24 particles with the Gaussian core exp(−4r²) in a periodic 2D cell

24 identical classical particles lie in a periodic cell of area 24, which is a 1 : √2 rectangle. They and their images interact by v(r) = exp(−4r²). Enclose e₀, the least value of the energy per particle e.

Bounds, including those on the frustration, are rounded outwards (lower ones down, upper ones up). Gaps come from the printed bounds.

The edges are 4.12, 5.826, and the wave exp(2πik·x) with indices (n₁ n₂) has k² = q/33.941, where q = 2n₁² + n₂². Take Ewald's split v = s + w with s = v and w = 0, as this Gaussian is narrow, and let a hat denote the Fourier transform. Then e = b + ½ Σ s(r) + ½ Σ m ŵ(k). The first sum is over a particle's partners and images, averaged over particles, and the second over k ≠ 0, with m = |Σ exp(2πik·x)|²/576. The constant is b = [ŵ(0) − w(0)]/2 = 0. Both sums are nonnegative, so e₀ ≥ 0.

A Bravais lattice fits if its reciprocal basis has integer indices with determinant ±24. The best found are:
basis | q | first three r (partners) | ½ Σ s | e, at most
(0 6) (4 3) | 36, 41 | 1.03 (2), 1.099 (4), 1.825 (4) | 0.030316001 | 0.030317
(4 2) (0 6) | 36, 36 | 1.03 (4), 1.189 (2), 1.682 (2) | 0.03225 | 0.03225
(4 0) (2 6) | 32, 44 | 0.971 (2), 1.139 (4), 1.784 (4) | 0.034225 | 0.03423
(2 5) (4 −2) | 33, 36 | 0.986 (2), 1.03 (2), 1.296 (2) | 0.036115 | 0.03612
None of 304 numerical descents beats the first.

Following Delsarte and Yudin, move a function g(x) = Σ g_k cos(2πk·x)/24 from the first sum to the second. Both stay nonnegative if g lies below s summed over images and g_k ≥ −ŵ(k), and the bound rises by [g₀ − g(0)]/2. Linear programs find g, and Taylor bounds on boxes prove the inequality. Gaps are relative to the 0.0303 between b and the upper bound. The relaxed (dual) optimum can give an unused wave an impossible m ≤ −0.002, and the first with k² < 5.5 is named.
q up to | waves | lower bound | gap | violated | seconds
11 | 26 | 0.0058 | 81% | m(2 2) = −0.60 | 0.2
22 | 50 | 0.02495 | 18% | m(2 4) = −0.55 | 0.3
38 | 88 | 0.029488 | 2.7% | m(5 0) = −0.11 | 0.5
76 | 172 | 0.029974 | 1.1% | m(0 9) = −0.094 | 1.4
114 | 258 | 0.030259 | 0.19% | m(0 11) = −0.034 | 2.7
171 | 384 | 0.030275 | 0.14% | m(6 10) = −0.010 | 2.4
So 0.030275 ≤ e₀ ≤ 0.030317.

Some waves of the best certificate, with m averaged over those related by symmetry (uncertified; 0 means zero within the solvers' tolerance):
indices | number | q | k | g_k | m, relaxed | m, trial
(0 1) | 2 | 1 | 0.172 | 0.259 | 0 | 0
(1 0) | 2 | 2 | 0.243 | 0.232 | 0 | 0
(1 1) | 4 | 3 | 0.297 | 0.209 | 0 | 0
(2 4) | 4 | 24 | 0.841 | 0.0113 | 0 | 0
(0 5) | 2 | 25 | 0.858 | 0.00921 | 0 | 0
(1 5) | 4 | 27 | 0.892 | 0.00652 | 0 | 0
(3 3) | 4 | 27 | 0.892 | 0.00559 | 0 | 0
(4 0) | 2 | 32 | 0.971 | 0 | 0.028 | 0
(2 5) | 4 | 33 | 0.986 | 0.00066 | 0 | 0
(4 1) | 4 | 33 | 0.986 | 0 | 0.032 | 0
(3 4) | 4 | 34 | 1.001 | 0 | 0.011 | 0
(0 6) | 2 | 36 | 1.030 | 0 | 0.80 | 1
(4 2) | 4 | 36 | 1.030 | 0 | 0.0096 | 0
(1 6) | 4 | 38 | 1.058 | 0 | 0.044 | 0
(4 3) | 4 | 41 | 1.099 | 0 | 0.86 | 1
(3 5) | 4 | 43 | 1.126 | 0 | 0.075 | 0
(2 6) | 4 | 44 | 1.139 | 0 | 0.030 | 0
(4 4) | 4 | 48 | 1.189 | 0 | 0.0034 | 0
(0 7) | 2 | 49 | 1.202 | 0 | 0.050 | 0
(5 0) | 2 | 50 | 1.214 | 0.00027 | 0 | 0

The infinite triangular crystal has e = 0.0295967. This cell provably frustrates it, by between 0.000678 and 0.000721 per particle.